An electron in a layer with a magnetic field and Neumann walls: local-energy bounds

In effective atomic units, H = −½ d²/dz² + 0.125z² acts in the 1D continuum region 0 < z < 2, with ∂ψ/∂z = 0 at z = 0 and ∂ψ/∂z = 0 at z = 2. A magnetic field B = 0.5 lies in the plane of the walls, and the momentum along them centres its parabola at z = 0. Bound E, the lowest level, from both sides.

Bounds, including intermediate ones, are rounded outwards (lower ones down, upper ones up). Gaps and shortfalls come from the printed numbers.

Since 0.125z² ≥ 0, and the lowest level without it is at least 0, E ≥ 0.

Put z = 2x and write ψ = f(x). On 0 < x < 1,
  Hf = [−f″ + 4x² f]/8.
The boundary conditions are f′(0) = 0 and f′(1) = 0. If f > 0 inside, E lies between the extremes of the local energy e = Hf/f (Barta).

Degree 0 allows:
  f = 1,
  f′ = 0,
  f″ = 0,
  e = x²/2.
Expand both polynomials in x^j(1 − x)^(2 − j):
j | numerator | denominator | ratio
0 | 0 | 2 | 0.000
1 | 0 | 4 | 0.000
2 | 1 | 2 | 0.500
The denominators are positive, so f has no other zero and e is a weighted mean of the ratios. Rows 0 and 2 prove 0.000 ≤ E ≤ 0.500.

Degree 4 does better:
  f = 11 − 7x² + 2x³ + 2x⁴,
  f′ = −14x + 6x² + 8x³,
  f″ = −14 + 12x + 24x²,
  e = (7 − 6x + 10x² − 14x⁴ + 4x⁵ + 4x⁶)/(44 − 28x² + 8x³ + 8x⁴).
Expand both polynomials in x^j(1 − x)^(6 − j):
j | numerator | denominator | ratio
0 | 7 | 44 | 0.1591
1 | 36 | 264 | 0.1364
2 | 85 | 632 | 0.1345
3 | 120 | 776 | 0.1546
4 | 91 | 524 | 0.1737
5 | 28 | 192 | 0.1458
6 | 5 | 32 | 0.1563
Rows 2 and 4, rounded outwards, prove 0.1344 ≤ E ≤ 0.1737. Subdivision sharpens that to 0.1432 ≤ E ≤ 0.1591, with e least near x = 0.25.

The next level is Δ ≈ 1.29 higher. Polynomials fitted to flatten e about a numerical solution's energy, checked exactly, give:
degree | lower | upper | gap/Δ | seconds
2 | 0.00 | 0.50 | 0.39 | 0.003
4 | 0.144 | 0.158 | 0.011 | 0.007
6 | 0.1495 | 0.1514 | 0.0015 | 0.01
8 | 0.1504383 | 0.1504449 | 5.1e-6 | 0.01
11 | 0.150441569 | 0.150441590 | 1.6e-8 | 0.02

At E ≈ 0.1504 the eigenfunction's series begins 1 − 0.602x² + 0.394x⁴, and f/11 begins 1 − 0.636x² + 0.182x³ + 0.182x⁴. The printed f of degree 4 has ⟨z⟩ ≈ 0.8765, against 0.8736 for the eigenfunction (both uncertified). Its bounds are 0.012 Δ apart, while its mean energy is only 7.7e-6 Δ above E (from unrounded values). The comparison bound falls short of the best upper bound by 0.12 Δ (potential's minimum).

Local-energy bounds on the same level with ∂ψ/∂z = −σψ at z = 2:
σ | lower | upper
0 | 0.1504 | 0.1505
0.5 | 0.2137 | 0.2138
5 | 0.3298 | 0.3299
∞ (ψ = 0) | 0.3714 | 0.3715